Lower bounds from smaller clusters, for charges (+3, −1, +1, −1, −2) of masses (5, 1.5, 1, 1, 1)

Five point charges move in continuous three-dimensional space, with H = Σ pᵢ²/2mᵢ + Σᵢ<ⱼ qᵢqⱼ/rᵢⱼ and ħ = 1. Particles 1 to 5 have charges +3, −1, +1, −1, −2 and masses 5, 1.5, 1, 1, 1. E is the bottom of the spectrum, at zero total momentum. Labels such as 12 name groups of particles. Bound E by splitting H.

Bounds are rounded outwards (lower ones down, upper ones up). Gaps, and percentages of them, come from the printed numbers.

If H is split into pieces, E is at least the sum of their ground energies. An attraction −g/r with kinetic energy νk²/2, where the momentum k is conjugate to the separation, has the ground energy −g²/(2ν). An isolated pair has ν = 1/mᵢ + 1/mⱼ:
attracting pairs | g | ν | energy alone
12 | 3 | 13/15 | −5.192
14 | 3 | 1.2 | −3.75
15 | 6 | 1.2 | −15
23 | 1 | 5/3 | −0.3
34 | 1 | 2 | −0.25
35 | 2 | 2 | −1

Drop the repulsions (13, 24, 25, 45) and divide each particle's kinetic energy equally among its attractions. Rounded down, the pairs get ν₁₂ = 0.4; ν₁₄ = ν₁₅ = 17/30; ν₂₃ = 2/3; ν₃₄ = ν₃₅ = 5/6, so E ≥ −½[9/0.4 + 9/(17/30) + 36/(17/30) + 1/(2/3) + 1/(5/6) + 4/(5/6)] ≥ −54.706. Better, particle 1 gives all to 15; 2 gives all to 12; 3 gives 0.29 to 23, 0.14 to 34 and 0.57 to 35; 4 gives 0.86 to 14 and 0.14 to 34; 5 gives all to 15. Then ν₁₂ = 2/3; ν₁₄ = 0.86; ν₁₅ = 1.2; ν₂₃ = 0.29; ν₃₄ = 0.28; ν₃₅ = 0.57, and E ≥ −½[9/(2/3) + 9/0.86 + 36/1.2 + 1/0.29 + 1/0.28 + 4/0.57] ≥ −34.002.

At zero total momentum p₁ can be eliminated, and any combination Σcₙpₙ with cⱼ − cᵢ = 1 (and c₁ = 0) is conjugate to the separation of i and j. A semidefinite program picks
k₁₂ = p₂ + 0.23p₃ + 0.13p₄ + 0.07p₅, ν₁₂ = 0.801
k₁₄ = 0.08p₂ + 0.17p₃ + p₄ + 0.04p₅, ν₁₄ = 1.064
k₁₅ = 0.13p₂ + 0.24p₃ + 0.14p₄ + p₅, ν₁₅ = 1.168
k₂₃ = −0.26p₂ + 0.74p₃ + 0.06p₄ + 0.02p₅, ν₂₃ = 0.457
k₃₄ = −0.03p₂ − 0.59p₃ + 0.41p₄ − 0.02p₅, ν₃₄ = 0.505
k₃₅ = −0.06p₂ − 0.85p₃ − 0.08p₄ + 0.15p₅, ν₃₅ = 0.874
To three decimals, Σνk² is 0.862p₂² + 1.198p₃² + 1.193p₄² + 1.194p₅² + 0.401p₂·p₃ + 0.403p₂·p₄ + 0.403p₂·p₅ + 0.403p₃·p₄ + 0.403p₃·p₅ + 0.399p₄·p₅, and twice the kinetic energy is 0.867p₂² + 1.2p₃² + 1.2p₄² + 1.2p₅² + 0.4p₂·p₃ + 0.4p₂·p₄ + 0.4p₂·p₅ + 0.4p₃·p₄ + 0.4p₃·p₅ + 0.4p₄·p₅. Unrounded, the latter minus the former is positive semidefinite. So E ≥ −½[9/0.801 + 9/1.064 + 36/1.168 + 1/0.457 + 1/0.505 + 4/0.874] ≥ −29.631.

A triple can also keep part of a repulsion. Each takes a positive part of the kinetic form, which fixes its three ν (rounded here, with their shares of the isolated values; the rest of each is spent in triples that lack that pair). Its energy is at least inf (hφ)/φ for its Hamiltonian h and any φ > 0 (Barta). Here log φ is a polynomial of 255 terms in compactified distances, and Bernstein expansions verify the infimum. With optimized shares:
124: potential −0.51/r₁₂ − 0.66/r₁₄ + 0.64/r₂₄, with ν₁₂ = 0.2184 (25%), ν₁₄ = 0.3606 (30%), ν₂₄ = 0.2524 (15%). Its pair 14 alone would have −0.6040, and the triple is above −0.6113.
125: potential −2.1/r₁₂ − 3.06/r₁₅ + 2/r₂₅, with ν₁₂ = 0.4587 (53%), ν₁₅ = 0.6035 (50%), ν₂₅ = 0.6965 (42%). Its pair 15 alone would have −7.758, and the triple is above −7.8815.
145: potential −2.1/r₁₄ − 1.62/r₁₅ + 2/r₄₅, with ν₁₄ = 0.5856 (49%), ν₁₅ = 0.3245 (27%), ν₄₅ = 0.5991 (30%). Its pair 15 alone would have −4.044, and the triple is above −4.1046.
123: potential −0.39/r₁₂ − 0.65/r₂₃ + 0.63/r₁₃, with ν₁₂ = 0.1882 (22%), ν₂₃ = 0.5118 (31%), ν₁₃ = 0.1173 (9.8%). Its pair 23 alone would have −0.4128, and the triple is above −0.4164.
234: potential −0.35/r₂₃ − 0.56/r₃₄ + 0.36/r₂₄, with ν₂₃ = 0.6248 (37%), ν₃₄ = 0.8250 (41%), ν₂₄ = 0.0172 (1.0%). Its pair 34 alone would have −0.1901, and the triple is above −0.2030.
134: potential −0.24/r₁₄ − 0.44/r₃₄ + 0.33/r₁₃, with ν₁₄ = 0.2250 (19%), ν₃₄ = 0.5564 (28%), ν₁₃ = 0.0881 (7.3%). Its pair 34 alone would have −0.1740, and the triple is above −0.1756.
135: potential −1.32/r₁₅ − 2/r₃₅ + 2.04/r₁₃, with ν₁₅ = 0.2719 (23%), ν₃₅ = 0.6242 (31%), ν₁₃ = 0.1157 (9.6%). Its pair 15 alone would have −3.204, and the triple is above −3.2361.
No attraction goes to 235 or 345. So E ≥ −0.6113 − 7.8815 − 4.1046 − 0.4164 − 0.2030 − 0.1756 − 3.2361 ≥ −16.629.

From above, 300 correlated Gaussians give E ≤ −16.196, in ball arithmetic. Relative to that energy:
pieces | E ≥ | gap | seconds
pairs, equal shares | −54.706 | 238% | –
pairs, tuned shares | −34.002 | 110% | –
pairs, mixed momenta | −29.631 | 83% | 0.06
triples | −16.629 | 2.7% | 160
Thus −16.629 ≤ E ≤ −16.196, from the row for triples. Triples close 97% of the gap that pairs leave.

The rest is uncertified. The triples' own trial energies add up to −16.525, so up to about 24% of their gap comes from bounding them, and the rest from the splitting. With the repulsions dropped, the best triples would give about −29.1. In the Gaussian state the repulsion is 0.0211 (13), 0.00703 (24), 3.18 (25) and 0.0141 (45), or 24% of the pairs' gap of 13.435. Each triple's mean in that state exceeds its bound. The last column is the loss, relative to |E|, of the best splitting without that triple and its copies.
triple | mean | excess, over all copies | loss without it
124 | −0.5472 | 0.0641 | 1.9%
125 | −7.7703 | 0.1112 | 25%
145 | −3.9958 | 0.1088 | 17%
123 | −0.3768 | 0.0396 | 1.3%
234 | −0.1760 | 0.0270 | 0.83%
134 | −0.1495 | 0.0261 | 0.59%
135 | −3.1811 | 0.0550 | 11%

The relaxations' optimal ⟨1/r⟩, beside the Gaussian state's:
pairs | coupling | pairs' optimum | triples' optimum | Gaussians
12 | −3 | 3.75 | 1.7 | 1.97
13 | +3 | dropped | 0.34 | 0.00703
14 | −3 | 2.82 | 0.82 | 0.00703
15 | −6 | 5.14 | 4.8 | 4.86
23 | −1 | 2.19 | 0.56 | 0.00703
24 | +1 | dropped | 0.36 | 0.00703
25 | +2 | dropped | 1.3 | 1.59
34 | −1 | 1.98 | 0.59 | 0.500
35 | −2 | 2.29 | 0.40 | 0.00703
45 | +2 | dropped | 0.67 | 0.00703